Critical couplings of the tail 1/r¹² outside a hard core, from Birman–Schwinger traces

In the continuum in three dimensions, H = −∇² − g v(r) (ħ = 1, mass ½), with v(r) = 1/r¹² outside a hard core at r = 1, where the wavefunction vanishes. Bound states with ℓ = 0 appear at couplings g₁ < g₂ < …. Bound the first two from the sums Tₙ = Σⱼ gⱼ⁻ⁿ, then repeat for ℓ = 1 and for ℓ = 2.

Bounds are rounded outwards (lower ones down, upper ones up). Percentages come from the printed numbers.

At zero energy the decaying radial function is f/r, with f″ = −g v f and f(∞) = 1. It fits the core when the Jost function D(g) = f(1) vanishes. In f = Σ(−g)ⁿfₙ, with f₀ = 1, the step from v fₙ to fₙ₊₁ turns r^(−p) into r^(2−p)/((p − 2)(p − 1)). With D = Σ(−g)ⁿdₙ:

v f₀ = 1/r¹²
f₁ = 1/(110r¹⁰)
d₁ = 1/110 ≈ 0.009090909
v f₁ = 1/(110r²²)
f₂ = 1/(46200r²⁰)
d₂ = 1/46200 ≈ 0.00002164502
v f₂ = 1/(46200r³²)
f₃ = 1/(42966000r³⁰)
d₃ = 1/42966000 ≈ 2.327422×10⁻⁸
d₄ = 1/70464240000, d₅ = 1/179683812000000, d₆ ≈ 1.520582×10⁻¹⁸

Decimals are shown rounded, and later steps use unrounded values. D is the determinant Π(1 − g/gⱼ) of a positive kernel, so T₁ = d₁, T₂ = d₁T₁ − 2d₂, and so on by Newton's identities:

T₂ = 1/12100 − 1/23100 = 1/25410 ≈ 0.00003935458
T₃ = 1/2795100 − 1/5082000 + 1/14322000 = 1/4332405 ≈ 2.308187×10⁻⁷
T₄ = 1/476564550 − 1/1173942000 + 1/4726260000 − 1/17616060000 = 23/16412883102 ≈ 1.401338×10⁻⁹
T₅ ≈ 8.558122×10⁻¹², T₆ ≈ 5.232420×10⁻¹⁴

Positivity means Tₙ^(−1/n) < g₁ < Tₙ₋₁/Tₙ. By Bonferroni's inequalities, the first zero of D cut off at order n is a lower bound for odd n and an upper one for even n. A validated node count gives 163.513892 < g₁ < 163.513893, and brackets give each printed bound's relative error, from the middle of that interval.

n | Tₙ^(−1/n) | Tₙ₋₁/Tₙ | zero at order n
1 | 110 (33%) | none | 110 (33%)
2 | 159.4 (2.5%) | 231 (41%) | none
3 | 163.02 (0.30%) | 170.5 (4.3%) | 161.0 (1.5%)
4 | 163.442 (0.044%) | 164.8 (0.79%) | 163.69 (0.11%)
5 | 163.502 (0.0073%) | 163.75 (0.14%) | 163.5061 (0.0048%)
6 | 163.5119 (0.0012%) | 163.560 (0.028%) | 163.51415 (0.00016%)

Four traces also define a 2×2 Ritz problem, (T₁ − gT₂)(T₃ − gT₄) = (T₂ − gT₃)², or g² − 1953g + 293601 = 0. Its roots G₁ ≈ 164.126 and G₂ ≈ 1788.87 give g₁ ≤ 164.13, 2.1 times closer than T₃/T₄, and g₂ ≤ 1789. Taking G₂⁻⁴ ≈ 9.77×10⁻¹⁴ out of T₄ raises that trace's bound from 163.4422 to g₁ ≥ 163.4450, which removes 3.9% of its error. Taking G₁⁻² ≈ 0.000037123 out of T₂ gives g₂ ≥ 669, which is 17% below the node count's g₂ ≈ 805.34.

For ℓ = 1, the divisor is (p − 2)(p + 1):
v f₀ = 1/r¹²
f₁ = 1/(130r¹⁰)
d₁ = 1/130 ≈ 0.007692308
v f₁ = 1/(130r²²)
f₂ = 1/(59800r²⁰)
d₂ = 1/59800 ≈ 0.00001672241
v f₂ = 1/(59800r³²)
f₃ = 1/(59202000r³⁰)
d₃ = 1/59202000 ≈ 1.689132×10⁻⁸
d₄ = 1/101827440000
T₂ = 1/16900 − 1/29900 = 1/38870 ≈ 0.00002572678
T₃ = 1/5053100 − 1/7774000 + 1/19734000 = 1/8337615 ≈ 1.199384×10⁻⁷
T₄ = 1/1083889950 − 1/2324426000 + 1/7696260000 − 1/25456860000 = 25/42878686422 ≈ 5.830402×10⁻¹⁰
Then g² − 2277g + 424281 = 0, so 203.50 ≤ g₁ ≤ 204.8 and, from T₂, 730 ≤ g₂ ≤ 2073.

For ℓ = 2, the divisor is (p − 2)(p + 3):
v f₀ = 1/r¹²
f₁ = 1/(150r¹⁰)
d₁ = 1/150 ≈ 0.006666667
v f₁ = 1/(150r²²)
f₂ = 1/(75000r²⁰)
d₂ = 1/75000 ≈ 0.00001333333
v f₂ = 1/(75000r³²)
f₃ = 1/(78750000r³⁰)
d₃ = 1/78750000 ≈ 1.269841×10⁻⁸
d₄ = 1/141750000000
T₂ = 1/22500 − 1/37500 = 1/56250 ≈ 0.00001777778
T₃ = 1/8437500 − 1/11250000 + 1/26250000 = 1/14765625 ≈ 6.772487×10⁻⁸
T₄ = 1/2214843750 − 1/4218750000 + 1/11812500000 − 1/35437500000 = 1/3691406250 ≈ 2.708995×10⁻¹⁰
Then g² − 2625g + 590625 = 0, so 246.49 ≤ g₁ ≤ 248.6 and, from T₂, 793 ≤ g₂ ≤ 2377.

In these two cases node counts give g₁ ≈ 203.65 and 246.74, and g₂ ≈ 894.67 and 986.96, so g₂/g₁ goes from 4.93 to 4.39 and 4.00. Bargmann's 1/T₁ now falls short of g₁ by 36% and 39%, and T₂^(−1/2) by 3.2% and 3.9%. Since 248.6 < 669, the first ℓ = 2 level binds before the second ℓ = 0 level.